Temple and Schur bounds for Mn₂Cr as a triangle

Site 1 is Cr³⁺ (s = 3/2); sites 2, 3 are Mn²⁺ (s = 5/2). H = Σ J Sᵢ·Sⱼ over 3 bonds (model values, cm⁻¹):
J = 4 on 1–3
J = 3 on 1–2
J = 1 on 2–3
Bound E(S), the lowest energy of total spin S, and find the ground state's spin.

Bounds are rounded outwards (lower ones down, upper ones up), and the squared elements w and the terms of Schur's sum are rounded up. Errors and differences come from the printed numbers.

With S(…) summing spins, H is H₀ = S₂·S₃ + 3 S₁·S(2,3) plus V = S₁·S₃. If S(2,3) has spin a, H₀ has Kambe's levels ε = −a(a+1) + 1.5 S(S+1) − 14.375. Also S₁·S₃ ≥ −(3/2)×(5/2 + 1) = −5.25.

By Weyl, a sector's nth level is at least its nth ε − 5.25; ρ is this bound for n = 2. Its first Kambe state has ⟨H⟩ = η ≥ E, where each bond of V adds J × projection factors × the dot product of the groups it joins. V's squared elements w to other states follow from 6j symbols, and only nonzero ones are listed. Temple gives E ≥ η − Σw/(ρ − η) if η < ρ. The Schur complement gives E ≥ L if L < ρ and Σ w/(ε − 5.25 − L) ≤ η − L.

S = 7/2, 4 multiplets: a = 5 at ε = −20.75, 4 at −10.75, 3 at −2.75, 2 at 3.25.
  η = −20.75 + 1×(1/2)×(−9) = −25.25, and ρ = −16.
  To a = 4 at −10.75: w < 1.605
  Temple: E ≥ −25.25 − 1.605/9.25 ≥ −25.424.
  Schur: L = −25.421 works, as 1.605/9.421 ≤ 0.1704 ≤ 0.171.

S = 5/2, 4 multiplets: a = 4 at ε = −21.25, 3 at −13.25, 2 at −7.25, 1 at −3.25.
  η = −21.25 + 1×(1/2)×(−15/2) = −25, and ρ = −18.5.
  To a = 3 at −13.25: w < 2.679
  Temple: E ≥ −25 − 2.679/6.5 ≥ −25.413.
  Schur: L = −25.389 works, as 2.679/6.889 ≤ 0.3889 ≤ 0.389.

S = 3/2, 4 multiplets: a = 3 at ε = −20.75, 2 at −14.75, 1 at −10.75, 0 at −8.75.
  η = −20.75 + 1×(1/2)×(−6) = −23.75, and ρ = −20.
  To a = 2 at −14.75: w = 243/80 = 3.0375
  Temple: E ≥ −23.75 − 3.0375/3.75 ≥ −24.560.
  Schur: L = −24.435 works, as 3.0375/4.435 ≤ 0.6849 ≤ 0.685.

Diagonalization certifies −25.379194 ≤ E(7/2) ≤ −25.379193. Errors from that upper end, relative to η − E ≈ −25.25 + 25.379193 = 0.129193, with Schur and Ritz keeping the lowest Kambe states exactly:
  Weyl: ≥ −26 (481%)
  Temple: ≥ −25.424 (35%)
  1 state: ≥ −25.421 (32%), ≤ −25.25 (100%)
  2 states: ≥ −25.37984 (0.50%), ≤ −25.3770 (1.7%)
  3 states: ≥ −25.379201 (<0.01%), ≤ −25.379173 (0.015%)
Second-order perturbation theory, −25.25 − 1.605/10 ≈ −25.411, is too low by 25% of η − E.

For other spins Weyl gives E(1/2) ≥ −24.5 from a = 2, E(9/2) ≥ −12.5 from a = 5, E(11/2) ≥ 4 from a = 5, and no less for the rest. That leaves S = 5/2 and 7/2 open. With every sector diagonalized, E(7/2) ≤ −25.379193 and any other spin has E ≥ −25.2702, so 7/2 is lowest, by at least 0.108993 cm⁻¹.